Handy–Bessis bounds for the well 0.5x⁶ + 3x⁴ + 0.25x

A particle on the whole line has H = p² + V, with V = 0.5x⁶ + 3x⁴ + 0.25x and ħ = 2m = 1. Bound the lowest level, E₀.

Bounds, including derived ones, are rounded outwards (lower ones down, upper ones up). Widths come from the printed numbers.

The lowest state has no node, so μₜ = ∫xᵗψ dx are the moments of a positive measure. For a test function h, (H − E)h = R with
  R = −h″ + (0.5x⁶ + 3x⁴ + 0.25x − E)h.
At E = E₀, ∫Rψ dx = 0. Taking h = xᵗ gives
  0.5μₜ₊₆ + 3μₜ₊₄ + 0.25μₜ₊₁ − Eμₜ − t(t − 1)μₜ₋₂ = 0
With μ₀ = 1, in terms of E, μ₁, μ₂, μ₃, μ₄ and μ₅,
  μ₆ = 2E − 0.5μ₁ − 6μ₄
  μ₇ = 2Eμ₁ − 0.5μ₂ − 6μ₅
  μ₈ = 4 − 12E + 3μ₁ + 2Eμ₂ − 0.5μ₃ + 36μ₄
  μ₉ = 12μ₁ − 12Eμ₁ + 3μ₂ + 2Eμ₃ − 0.5μ₄ + 36μ₅

Their Hankel matrix must be positive. For instance,
  μ₄μ₆ − μ₅² = 2Eμ₄ − 0.5μ₁μ₄ − 6μ₄² − μ₅² ≥ 0
Where that fails, some h has R > 0, which the integral above forbids at E₀. At E = 1.3,
  h = x⁴ + 0.3x³ − 4.6x² − 0.5x + 6.5
  h″ = 12x² + 1.8x − 9.2
  R = 0.5x¹⁰ + 0.15x⁹ + 0.7x⁸ + 0.65x⁷ − 10.55x⁶ − 1.25x⁵ + 18.275x⁴ − 1.54x³ − 6.145x² + 0.475x + 0.75
R is positive, with minimum 0.11 at x ≈ −0.422. As h > 0 too, the local energy E + R/h exceeds E, and E₀ > 1.3 (Barta).
At E = 1.9,
  h = x⁶ − 10x⁴ + 34x² − 36.4
  h″ = 30x⁴ − 120x² + 68
  R = 0.5x¹² − 2x¹⁰ − 13x⁸ + 0.25x⁷ + 81.9x⁶ − 2.5x⁵ − 120.2x⁴ + 8.5x³ + 55.4x² − 9.1x + 1.16
R is positive, with minimum 0.76 at x ≈ 0.966. Here h changes sign at x ≈ ±1.44. Kept only where h < 0, so that hR < 0, the test function is a trial state of energy below E, so E₀ < 1.9.
The table has the best bounds found as more moments are used, each with an exactly checked h. Diagonalization guides the search for E. The interval's width is relative to the first excitation energy, E₁ − E₀ ≈ 4.22.

moments up to | matrix size | E₀ | width | seconds
x⁶ | 4 | ≥ −0.1 | — | 0.02
x⁸ | 5 | ≥ −0.1 | — | 0.03
x¹⁰ | 6 | ≥ 1.37 | — | 0.03
x¹² | 7 | [1.39, 1.80] | 0.097 | 0.04
x¹⁴ | 8 | [1.41, 1.72] | 0.073 | 0.05
x¹⁶ | 9 | [1.579, 1.72] | 0.033 | 0.06
x²⁰ | 11 | [1.5996, 1.6079] | 0.0020 | 0.09
x²⁴ | 13 | [1.6029, 1.60443] | 3.6×10⁻⁴ | 0.1
x²⁸ | 15 | [1.604198, 1.60435] | 3.6×10⁻⁵ | 0.2
x³² | 17 | [1.6042455, 1.604258] | 3.0×10⁻⁶ | 0.3
x⁴⁰ | 21 | [1.60424744, 1.60424756] | 2.8×10⁻⁸ | 0.5

Any positive factor may multiply both the measure and the test function, which changes the recursion. With moments up to x¹², and factors scaled to the diagonalized state's size:

factor | E₀ | width
exp(−0.4x²) | [1.50, 1.94] | 0.10
exp(−x²) | [1.53, 1.66] | 0.031
exp(−3x²) | [−0.6, 2.2] | 0.66
exp(−0.3x⁴) | ≤ 4.2 | —
exp(−x⁴) | ≤ 2.02 | —
exp(−2x⁴) | ≤ 2.4 | —

With the factor exp(−x²),
  R = −h″ + 4xh′ + (0.5x⁶ + 3x⁴ − 4x² + 0.25x + 2 − E)h
  0.5μₜ₊₆ + 3μₜ₊₄ − 4μₜ₊₂ + 0.25μₜ₊₁ + [2(2t + 1) − E]μₜ − t(t − 1)μₜ₋₂ = 0
At E = 1.5,
  h = x⁶ − 7x⁴ + 8x² − 2.5x + 33
  h′ = 6x⁵ − 28x³ + 16x − 2.5
  h″ = 30x⁴ − 84x² + 16
  R = 0.5x¹² − 0.5x¹⁰ − 21x⁸ − x⁷ + 93x⁶ − 9.25x⁵ − 78.5x⁴ + 12x³ + 19.375x² − 3x + 0.5
R is positive, with minimum 0.39 at x ≈ 0.0756. Also h > 0, so E₀ > 1.5.
At E = 1.68,
  h = x⁴ − 0.73x² + 0.3x − 4.2
  h′ = 4x³ − 1.46x + 0.3
  h″ = 12x² − 1.46
  R = 0.5x¹⁰ + 2.635x⁸ + 0.15x⁷ − 8.29x⁶ + 1.15x⁵ + 6.64x⁴ − 1.3825x³ − 1.1986x² + 0.246x + 0.116
R is positive, with minimum 0.017 at x ≈ −0.308. Here h changes sign at x ≈ −1.60 and 1.53, so E₀ < 1.68.

moments up to | E₀ with this factor | width | seconds
x⁶ | ≥ 0.5 | — | 0.02
x⁸ | [1.18, 2.6] | 0.34 | 0.03
x¹⁰ | [1.18, 1.66] | 0.11 | 0.03
x¹² | [1.53, 1.66] | 0.031 | 0.05
x¹⁴ | [1.594, 1.651] | 0.014 | 0.05
x¹⁶ | [1.594, 1.6066] | 0.0030 | 0.06
x²⁰ | [1.60413, 1.6055] | 3.2×10⁻⁴ | 0.09
x²⁴ | [1.60415, 1.604271] | 2.9×10⁻⁵ | 0.1
x²⁸ | [1.6042450, 1.6042523] | 1.7×10⁻⁶ | 0.2
x³² | [1.60424732, 1.60424782] | 1.2×10⁻⁷ | 0.3

Together, these bounds put E₀ in [1.60424744, 1.60424756].

Perturbation theory about the oscillator 4x², whose lowest state is exp(−x²), multiplies that state by 1 + h₁ + h₂ + …, with
  h₁ = (−48x + 123x² − 174x⁴ − 16x⁶)/768
  h₂ = (36000x + 595035x² + 4320x³ + 414225x⁴ + 88128x⁵ + 80700x⁶ + 7680x⁷ + 179940x⁸ + 30144x¹⁰ + 1280x¹²)/5898240
Its partial sums, of the terms as rounded, compare with the best bounds on E₀ as follows.

order | energy term | sum | (sum − nearer bound)/(E₁ − E₀)
0 and 1 | 215/128 ≈ 1.6797 | 1.6797 | 0.018
2 | ≈ −0.2018 | 1.4779 | −0.030
3 | ≈ 0.5470 | 2.0249 | 0.10
4 | ≈ −2.4949 | −0.4700 | −0.49
5 | ≈ 16.2747 | 15.8047 | 3.4
6 | ≈ −143.2706 | −127.4659 | −31

Let E* be the lowest level for V = 0.5x⁶ + 3x⁴ + 0.125x. With test functions exp(−x²) h,
  R = −h″ + 4xh′ + (0.5x⁶ + 3x⁴ − 4x² + 0.125x + 2 − E)h
  0.5μₜ₊₆ + 3μₜ₊₄ − 4μₜ₊₂ + 0.125μₜ₊₁ + [2(2t + 1) − E]μₜ − t(t − 1)μₜ₋₂ = 0
  μ₆ = −4 + 2E − 0.25μ₁ + 8μ₂ − 6μ₄
  μ₇ = −12μ₁ + 2Eμ₁ − 0.25μ₂ + 8μ₃ − 6μ₅
  μ₈ = 28 − 12E + 1.5μ₁ − 68μ₂ + 2Eμ₂ − 0.25μ₃ + 44μ₄
At E = 1.5,
  h = x⁶ − 7x⁴ + 8x² − x + 33
  h′ = 6x⁵ − 28x³ + 16x − 1
  h″ = 30x⁴ − 84x² + 16
  R = 0.5x¹² − 0.5x¹⁰ − 21x⁸ − 0.375x⁷ + 93x⁶ − 3.875x⁵ − 78.5x⁴ + 5x³ + 19.875x² − 0.375x + 0.5
R is positive, with minimum 0.33 at x ≈ −0.716. Also h > 0, so E* > 1.5.
At E = 1.68,
  h = x⁴ − 0.74x² + 0.13x − 4.3
  h′ = 4x³ − 1.48x + 0.13
  h″ = 12x² − 1.48
  R = 0.5x¹⁰ + 2.63x⁸ + 0.065x⁷ − 8.37x⁶ + 0.515x⁵ + 6.38x⁴ − 0.6125x³ − 0.94055x² + 0.0241x + 0.104
R is positive, with minimum 0.055 at x ≈ 0.342. Here h changes sign at x ≈ −1.59 and 1.56, so E* < 1.68.
Moments up to x³² put E* in [1.60685440, 1.60685488], and E* − E₀ in [0.00260684, 0.00260744].